Delsarte–Yudin bounds for 38 pure states on ℂP³ with the flat-topped repulsion exp(−(r/0.8)⁸)

N = 38 pure states of a system with 4 levels act as classical particles. Unit vectors x and y have the distance r = √(1 − |⟨x,y⟩|²). The energy E sums exp(−(r/0.8)⁸) over all 703 pairs, and E₀ is its minimum. Particles may coincide.

Bounds are rounded outwards (lower ones down, upper ones up). Gaps and the slack on the trial come from the printed bounds, and shares of the slack are rounded so that they add up.

Write exp(−(r/0.8)⁸) as f(t), with t = |⟨x,y⟩|². The zonal polynomials of ℂP³ are P₁ = (4t − 1)/3, P₂ = (15t² − 10t + 1)/6, P₃ = (56t³ − 63t² + 18t − 1)/10, P₄ = (210t⁴ − 336t³ + 168t² − 28t + 1)/15, P₅ = (792t⁵ − 1650t⁴ + 1200t³ − 360t² + 40t − 1)/21, … By the addition theorem, each structure factor S_k = 1 + (1/19) Σ_pairs P_k(t) is a sum of squares. For h = Σ c_k P_k,
E = 722 c₀ − 19 h(1) + Σ_pairs (f − h) + 19 Σ_(k≥1) c_k S_k,
so E₀ ≥ 722 c₀ − 19 h(1) if h ≤ f and c₁, c₂, … ≥ 0. Numerically f = 0.241 + 1.10 P₁ + 0.328 P₂ − 1.00 P₃ − 0.00867 P₄ + 0.572 P₅ − 0.145 P₆ + … The negative P₃ term rules out h = f.

Linear programs find h, and interval arithmetic proves h ≤ f. The dual optimum (uncertified) gives a particle w partners at each contact point t, and its first negative S_k shows the least degree worth trying next.
degree | t (w) with w ≥ 0.01 | f(t) | lower bound | next S_k ≤ −0.002 (k ≤ 14) | seconds
1 | 0.209 (36), 1 (1) | 0.097, 1 | 84.80 | S₂ = −0.62 | 0.04
2 | 0.2 (35.6), 1 (1.4) | 0.087, 1 | 85.03 | – | 0.04

The best of 300 descents puts the particles on 16 sites, to within r = 0.02: 6 sites holding 3 and 10 sites holding 2. Between sites t runs from 0.175 to 0.229. Its S_k start 0.039, 0.15, 4.3, 1.9, 2.2, 3.0. Its verified energy gives 85.03 ≤ E₀ ≤ 86.14. Random positions average 169.15, so the correlation energy (the amount that the upper bound saves) is 83.01. Relative to the correlation energy, the gap is 1.6% at degree 1 and 1.3% at 2.

A short certificate is exactly
h = 0.14409 + 0.8165 P₁ + 0.0394 P₂,
with h ≤ f proved on 12 subintervals. It has h(1) = 0.99999 against f(1) = 1, so E₀ ≥ 85.03. Its slack on the trial is 1.11. From unrounded values, the S_k supply 65.4% of that, including S₁ (55.3%) and S₂ (10.1%). The table shares out the rest, assigning the trial's pairs to the nearest local minimum of f − h.
t | P₁, P₂ | f | h | pairs | share of slack
0.2 | −0.067, −0.067 | 0.08704 | 0.08703 | 675 | 34.6%
1 | 1, 1 | 1.00000 | 0.99999 | 28 | under 0.1%

The same h gives E₀ ≥ 0.072045N² − 0.499995N for every N.
N | lower | trial's sites × occupancy | upper
36 | 75.370 | 4×3 + 12×2 | 76.279
37 | 80.12 | 5×3 + 11×2 | 81.17
38 | 85.03 | 6×3 + 10×2 | 86.14
39 | 90.08 | 7×3 + 9×2 | 91.25
40 | 95.27 | 8×3 + 8×2 | 96.44

Must particles come close? If all pairs have r ≥ r₀, h ≤ f is only needed there, and degree 14 gives E ≥ 85.11 for r₀ = 0.05, E ≥ 85.36 for r₀ = 0.1 and E ≥ 86.45 for r₀ = 0.2. The last exceeds the upper bound, so every ground state has a pair with r < 0.2.